Two atoms in a one-dimensional trap with a point barrier

Atoms A and B of masses 3 and 2 move on a continuous line, each in a harmonic trap with ħ = ω = 1, at whose centre sits a fixed point barrier C. Pairs repel by gδ(x − x′), with g(AB) = 10, g(AC) = 0.5 and g(BC) = 5. E is the second level of odd parity.

Bounds are rounded outwards (lower ones down, upper ones up). Gaps come from the printed numbers.

In mass-scaled coordinates this is a plane oscillator, where a pair of reduced mass μ makes a δ line of strength γ = g√μ: 10√(6/5) = 10.954 for AB, 0.5√3 = 0.86603 for AC and 5√2 = 7.0711 for BC. Each ordering fills a wedge of angle φ, with cos²φ = (6/5) × 3/3² = 2/5 (50.768°) for BAC, cos²φ = (6/5) × 2/2² = 3/5 (39.232°) for ABC and φ = 90° for ACB. Free levels are 2, 2, 4, 4, 4, 4, 6, 6, …, and hard cores on all three pairs give 1 + 180°/50.768° in BAC, so 2 ≤ E ≤ 4.546.

In the free states with (1, 0) and (0, 1) quanta along and across AB, √π V = 10.954 × [[1, 0], [0, 0]] + 0.86603 × [[2/5, 0.4899], [0.4899, 3/5]] + 7.0711 × [[3/5, −0.4899], [−0.4899, 2/5]] ≈ [[15.543, −3.040], [−3.040, 3.348]], with eigenvalues 2.632 and 16.259, so first order estimates 2 + 16.259/√π = 11.173, beyond even the hard-core value.

Weinstein weakens each line by letting it act on only n Hermite modes. With G their free resolvent, each negative eigenvalue of 1/γ + G(ε) is a level lifted above ε. Take ε = 3.47 and the mode x exp(−x²/2), which leaves 1.97 for the motion across. On one line G = Γ(−0.735)/2Γ(−0.235) = 0.4519. Between lines whose directions differ by θ, √π G = Σⱼ C(2j, j) 4⁻ʲ cos²ʲ⁻¹θ (cos²θ − 2j sin²θ)/(2j + 2 − ε):
AB and AC, θ = 50.768°: √(2/5) × [−1/1.47 − (2/5)/0.53 − (3/10)/2.53 − (4/25)/4.53 − (77/1000)/6.53 + …], so the whole series gives G = −0.5735
AB and BC, θ = 39.232°: √(3/5) × [−1/1.47 − (1/10)/0.53 − (9/40)/2.53 − (81/400)/4.53 − (2457/16000)/6.53 + …], so G = −0.4610
AC and BC, θ = 180° − 90.000°: G = 0 at a right angle.
On AB, AC and BC, 1/γ + G = [[0.0913 + 0.4519, −0.5735, −0.4610], [−0.5735, 1.1547 + 0.4519, 0], [−0.4610, 0, 0.1414 + 0.4519]], with eigenvalues −0.011, 0.869 and 1.89. Of two free levels under 3.47, one can stay, so E ≥ 3.47. At 3.52, [[0.614, −0.595, −0.461], [−0.595, 1.677, 0], [−0.461, 0, 0.664]] lifts zero of two, too few.

Rayleigh–Ritz with polynomials in each wedge's polar coordinates gives upper bounds. Gaps are relative to the shift from 2, about 1.69.
n | trial functions | lower | upper | gap | time
1 | hard cores | 3.47 | 4.55 | 64% | 60 ms
2 | 18 | 3.682 | 3.743 | 3.6% | 70 ms
4 | 60 | 3.68788 | 3.68847 | 0.035% | 90 ms
8 | 126 | 3.688311 | 3.688372 | 0.0036% | 0.14 s
16 | 270 | 3.6883621 | 3.6883711 | 0.00053% | 0.40 s
32 | 432 | 3.6883695 | 3.6883711 | 9.5×10⁻⁵% | 1.1 s
So 3.6883695 ≤ E ≤ 3.6883711. Eight modes give 2.850 without AB (whose trial ⟨V⟩ is 0.070), 3.458 without AC (whose trial ⟨V⟩ is 0.209) and 3.198 without BC (whose trial ⟨V⟩ is 0.047).

The same methods enclose the other low levels of this symmetry.
level | free | bounds (lower at n = 8) | all cores hard
lowest | 2 | [2.52989, 2.53000] | 1 + 180°/90.000° ≈ 3.000 in ACB
third | 4 | [4.48654, 4.48686] | 3 + 180°/90.000° ≈ 5.000 in ACB
fourth | 4 | [4.753946, 4.753947] | 1 + 360°/90.000° ≈ 5.000 in ACB
fifth | 4 | [5.206135, 5.206139] | 1 + 180°/39.232° ≈ 5.588 in ABC
sixth | 4 | [5.64351, 5.64378] | 3 + 180°/50.768° ≈ 6.546 in BAC

Scaling all couplings:
g(AB), g(AC), g(BC) | lower at n = 16 | upper
1, 0.05, 0.5 | 2.6850398 | 2.6850421
5, 0.25, 2.5 | 3.4573853 | 3.4573937
20, 1, 10 | 3.9264627 | 3.9264721
100, 5, 50 | 4.3868470 | 4.3868492